How much charge puts FH⁹⁺'s 1sσ level at −50?

An electron in ℝ³ has H = −½Δ − λ(9/r_A + 1/r_B) in atomic units, with A and B fixed 0.3 apart. 1sσ is the lowest level with axial angular momentum 0. We enclose the coupling λ at which its energy is −50.

Bounds are rounded outwards (lower ones down, upper ones up), and the denominator ⟨P·WP⟩ is rounded down. Gaps come from the printed bounds.

Put ξ = (r_A+r_B)/0.3, η = (r_B−r_A)/0.3 and ψ = e^(−1.5ξ)P(ξ,η). Times 2r_Ar_B, the equation becomes LP = λWP, with W = 3ξ + 2.4η ≥ 0.6 and
LP = −(ξ²−1)(P_ξξ − 3P_ξ) − 2ξ(P_ξ − 1.5P) − (1−η²)(P_ηη − 2.25P) + 2ηP_η.
L is symmetric for the weight e^(−3ξ), under which ξ and η are independent, with ⟨ξ⟩ = 4/3, ⟨ξ²⟩ = 17/9, ⟨η²⟩ = 1/3, ⟨η⁴⟩ = 1/5, ⟨η⁶⟩ = 1/7, ⟨η⁸⟩ = 1/9, ⟨η¹⁰⟩ = 1/11 and ⟨η¹²⟩ = 1/13.

λ is the lowest eigenvalue of this problem, and Temple's bound needs a floor ρ under the second. The values of 1/λ are the eigenvalues of the attraction relative to −½Δ + 50. For one charge Z they are (1/10)Z times 1 (once), 1/2, 1/3, …, from hydrogen's levels at m = 0. By Weyl's inequality, the sum's second is at most A's second plus B's first. So 1/λ₂ ≤ (9/10)(1/2) + (1/10)(1), and ρ = 20/11 will do. Adding the two top ones already gives λ ≥ 1.

L acts as
L(1) = 2.25 + 3ξ − 2.25η²,
L(η) = 4.25η + 3ξη − 2.25η³,
L(η²) = −2 + 8.25η² + 3ξη² − 2.25η⁴,
L(η³) = −6η + 14.25η³ + 3ξη³ − 2.25η⁵,
L(η⁴) = −12η² + 22.25η⁴ + 3ξη⁴ − 2.25η⁶,
so P = 11 + 15η + 11η² + 6η³ + 2η⁴ has LP = 2.75 + 33ξ + 27.75η + 45ξη + 42η² + 33ξη² + 51.75η³ + 18ξη³ + 19.75η⁴ + 6ξη⁴ − 13.5η⁵ − 4.5η⁶ and WP = 33ξ + 26.4η + 45ξη + 36η² + 33ξη² + 26.4η³ + 18ξη³ + 14.4η⁴ + 6ξη⁴ + 4.8η⁵.
Then ⟨P·LP⟩/⟨P·WP⟩ ≈ 2129.206/1988.147, the mean, is between 1.07094 and 1.07095, so λ ≤ 1.07095. The residual f = LP − 1.07WP is
2.75 − 2.31ξ − 0.498η − 3.15ξη + 3.48η² − 2.31ξη² + 23.502η³ − 1.26ξη³ + 4.342η⁴ − 0.42ξη⁴ − 18.636η⁵ − 4.5η⁶.
Averaged over η, f² is about 29.744 − 42.840ξ + 15.768ξ², and its exact coefficients give ⟨f²⟩ ≤ 2.41. The variance is at most ⟨f²/W⟩/⟨P·WP⟩, and W ≥ 0.6 puts that under 2.41/(0.6×1988.147) ≤ 0.00203. Temple's bound, mean − variance/(ρ − mean), is λ ≥ 1.07094 − 0.00203/(20/11 − 1.07095) ≥ 1.0682.

Goerisch's device recovers what W ≥ 0.6 wastes: for any polynomial w, ⟨f²/W⟩ ≤ 2⟨fw⟩ − ⟨Ww²⟩ + ⟨(f−Ww)²⟩/0.6. From 4.02 at w = 0, the best w of degrees (0,1) in ξ and η gives 3.84 (λ ≥ 1.06835), (1,2) gives 1.42 (λ ≥ 1.06998), (1,4) gives 1.08 (λ ≥ 1.07021), (2,6) gives 0.456 (λ ≥ 1.07063) and (4,8) gives 0.432 (λ ≥ 1.07064).

At w = 0, dropping any term but the 11 from 11 + 15η + 11η² + 6η³ + 2η⁴ leaves only λ ≤ 1.25 without 15η, [0.17, 1.13] without 11η², [0.87, 1.09] without 6η³ and [1.044, 1.073] without 2η⁴.

Lehmann's method maximizes Temple's bound over all P of given degrees in ξ and η, still with ρ = 20/11. The small w has the same degrees as P, and the large w, which the gap refers to, one more in ξ and two more in η. Each row raises whichever degree turns out to help more.
degrees | λ ≥ (small w) | λ ≥ (large w) | λ ≤ | gap/λ | time
(0,0) | none | 0.607 | 1.375 | 72% | 2 ms
(0,1) | 0.711 | 1.016 | 1.124 | 10% | 3 ms
(0,2) | 1.026 | 1.060 | 1.077 | 1.6% | 4 ms
(0,3) | 1.0636 | 1.0691 | 1.0713 | 0.21% | 6 ms
(0,4) | 1.06868 | 1.07054 | 1.07094 | 0.037% | 9 ms
(1,4) | 1.07048 | 1.07071 | 1.07083 | 0.011% | 20 ms
(1,5) | 1.070709 | 1.070793 | 1.070815 | 0.0021% | 40 ms
(2,5) | 1.0707961 | 1.0708078 | 1.0708124 | 0.00043% | 70 ms
(2,6) | 1.0708033 | 1.0708102 | 1.0708122 | 0.00019% | 0.1 s

By scaling, charges 9 and 1 at the distance 0.3λ have the energy (−50)/λ². By the virial theorem, distance times energy falls as they part, so FH⁹⁺ at 0.3 has 1sσ above (−50)/1.07081 ≥ −46.70.